Anticommuting sets for a compass model in a field on a graph of five sites and five bonds

Each site has a spin ½ with Pauli matrices X, Y, Z, and a string is a product of these. Enclose the lowest eigenvalue E₀ of
  (a) H = −Y₁Y₂ − X₂X₃ − Z₂Z₄ − X₂X₅ − Y₄Y₅ − Y₁ − Y₂ − Y₃ − Y₄ − Y₅
  (b) H = 2Y₁Y₂ + 2Z₂Z₃ + 4X₂X₄ + 4X₂X₅ + 3Z₄Z₅ − X₁ − X₂ − X₃ − X₄ − X₅

Bounds are rounded outwards (lower ones down, upper ones up). Percentages come from the rounded numbers as printed.

(a) Giving each term its own lowest eigenvalue, E₀ ≥ −10. These terms anticommute:
  Y₁Y₂ with X₂X₃, Z₂Z₄, X₂X₅
  X₂X₃ with Z₂Z₄, Y₂, Y₃
  Z₂Z₄ with X₂X₅, Y₄Y₅, Y₂, Y₄
  X₂X₅ with Y₄Y₅, Y₂, Y₅
A sum Σ aP of mutually anticommuting strings squares to Σ a², so it is at least −√(Σ a²). Splitting the terms into such groups,
  −X₂X₃ − Y₃ ≥ −√(1 + 1) = −√2
  −Z₂Z₄ − X₂X₅ − Y₄Y₅ ≥ −√(1 + 1 + 1) = −√3
  −Y₁ − Y₂ − Y₁Y₂ − Y₄ − Y₅ ≥ −5 (term by term)
and E₀ ≥ −5 − √2 − √3 ≥ −8.1463.

Putting a = ⟨P⟩ gives Σ⟨P⟩² ≤ 1 on any such set. These inequalities can be added with weights, even where the sets overlap. The weighted sets
  2 × {Y₁}
  2 × {X₂X₃, Y₃}
  1 × {Y₁Y₂, X₂X₃, Z₂Z₄}
  2 × {X₂X₃, Z₂Z₄, Y₂}
  2 × {Z₂Z₄, Y₄}
  1 × {Y₁Y₂, Z₂Z₄, X₂X₅}
  2 × {X₂X₅, Y₅}
  2 × {Z₂Z₄, X₂X₅, Y₄Y₅}
add up to 2⟨Y₁Y₂⟩² + 5⟨X₂X₃⟩² + 8⟨Z₂Z₄⟩² + 5⟨X₂X₅⟩² + 2⟨Y₄Y₅⟩² + 2⟨Y₁⟩² + 2⟨Y₂⟩² + 2⟨Y₃⟩² + 2⟨Y₄⟩² + 2⟨Y₅⟩² ≤ 14. By Cauchy–Schwarz, with each squared coupling divided by its coefficient in that sum,
  ⟨H⟩² ≤ 14·(1/2 + 1/5 + 1/8 + 1/5 + 1/2 + 1/2 + 1/2 + 1/2 + 1/2 + 1/2) = 1127/20,
so E₀ ≥ −7.5067.

For an upper bound, start from the state with Y₁ = Y₂ = Y₃ = Y₄ = Y₅ = 1. With c = cos θ and s = sin θ, U = exp(iθG/2) has U†PU = cP + i·sPG if P anticommutes with G. Apply U in turn for
  G = X₂Z₃, c₁ = 24/25, s₁ = 7/25
  G = X₂Z₅, c₂ = 24/25, s₂ = 7/25
  G = Z₂X₄, c₃ = 40/41, s₃ = −9/41
Only products of the fixed strings have nonzero means in the starting state, so ⟨Y₁Y₂⟩ = ⟨Y₂⟩ = c₁c₂c₃ = 4608/5125, ⟨X₂X₃⟩ = s₁c₃ = 56/205, ⟨Z₂Z₄⟩ = −s₃ = 9/41, ⟨X₂X₅⟩ = s₂c₃ = 56/205, ⟨Y₄Y₅⟩ = c₂c₃ = 192/205, ⟨Y₁⟩ = 1, ⟨Y₃⟩ = c₁ = 24/25, ⟨Y₄⟩ = c₃ = 40/41, ⟨Y₅⟩ = c₂ = 24/25. This gives ⟨H⟩ = −4608/5125 − 56/205 − 9/41 − 56/205 − 192/205 − 1 − 4608/5125 − 24/25 − 40/41 − 24/25 ≤ −7.3962.

Hence −7.5067 ≤ E₀ ≤ −7.3962, a gap of 1.5% of the trial energy's depth below the spectrum's mean (at 0). Numerically (uncertified) E₀ ≈ −7.4068, so the lower bound has 90% of the slack. In the numerical ground state the sets have Σ⟨P⟩² ≈ 1.00, 1.00, 0.95, 0.95, 1.00, 0.91, 1.00, 1.00. Equality in the bound would need, among other things, ⟨X₂X₅⟩ ≈ 0.37, ⟨X₂X₃⟩ ≈ 0.37 and ⟨Y₁Y₂⟩ ≈ 0.93, where that state has 0.25, 0.32 and 0.89.

(b) Term by term, E₀ ≥ −20. These terms anticommute:
  Y₁Y₂ with Z₂Z₃, X₂X₄, X₂X₅, X₁, X₂
  Z₂Z₃ with X₂X₄, X₂X₅, X₂, X₃
  X₂X₄ with Z₄Z₅
  X₂X₅ with Z₄Z₅
  Z₄Z₅ with X₄, X₅
Grouping the terms,
  2Y₁Y₂ + 2Z₂Z₃ + 4X₂X₄ ≥ −√(4 + 4 + 16) = −2√6
  4X₂X₅ + 3Z₄Z₅ ≥ −√(16 + 9) = −5
  −X₁ − X₂ − X₃ − X₄ − X₅ ≥ −5 (term by term)
and E₀ ≥ −10 − 2√6 ≥ −14.8990.

The weighted sets
  1 × {Y₁Y₂, X₁}
  1 × {Y₁Y₂, Z₂Z₃, X₂}
  1 × {Z₂Z₃, X₃}
  4 × {Y₁Y₂, Z₂Z₃, X₂X₄}
  4 × {X₂X₅, Z₄Z₅}
  1 × {Z₄Z₅, X₄}
  1 × {Z₄Z₅, X₅}
add up to 6⟨Y₁Y₂⟩² + 6⟨Z₂Z₃⟩² + 4⟨X₂X₄⟩² + 4⟨X₂X₅⟩² + 6⟨Z₄Z₅⟩² + ⟨X₁⟩² + ⟨X₂⟩² + ⟨X₃⟩² + ⟨X₄⟩² + ⟨X₅⟩² ≤ 13. By Cauchy–Schwarz,
  ⟨H⟩² ≤ 13·(4/6 + 4/6 + 16/4 + 16/4 + 9/6 + 1 + 1 + 1 + 1 + 1) = 1235/6,
so E₀ ≥ −14.3469.

For an upper bound, start from the state with X₁ = X₃ = X₄ = X₅ = 1, X₂ = −1. Apply U in turn for
  G = Z₄Y₅, c₁ = 24/25, s₁ = −7/25
  G = Z₂Y₃, c₂ = 24/25, s₂ = −7/25
  G = Z₁Y₂, c₃ = 24/25, s₃ = 7/25
Then ⟨Y₁Y₂⟩ = −s₃ = −7/25, ⟨Z₂Z₃⟩ = s₂c₃ = −168/625, ⟨X₂X₄⟩ = ⟨X₂X₅⟩ = −c₁c₂c₃ = −13824/15625, ⟨Z₄Z₅⟩ = s₁ = −7/25, ⟨X₁⟩ = c₃ = 24/25, ⟨X₂⟩ = −c₂c₃ = −576/625, ⟨X₃⟩ = c₂ = 24/25, ⟨X₄⟩ = ⟨X₅⟩ = c₁ = 24/25. This gives ⟨H⟩ = 2·(−7/25) + 2·(−168/625) + 4·(−13824/15625) + 4·(−13824/15625) + 3·(−7/25) − 24/25 + 576/625 − 24/25 − 24/25 − 24/25 ≤ −11.9338.

Hence −14.3469 ≤ E₀ ≤ −11.9338, a gap of 20% of the trial energy's depth below the spectrum's mean (at 0). Numerically E₀ ≈ −12.0882, so the lower bound has 94% of the slack. In the ground state the sets have Σ⟨P⟩² ≈ 0.94, 0.90, 0.94, 0.95, 0.91, 0.90, 0.90. Equality in the bound would need, among other things, ⟨X₂⟩ ≈ 0.91, ⟨Z₄Z₅⟩ ≈ −0.45 and ⟨X₂X₄⟩ ≈ −0.91, where that state has −0.84, −0.38 and −0.87.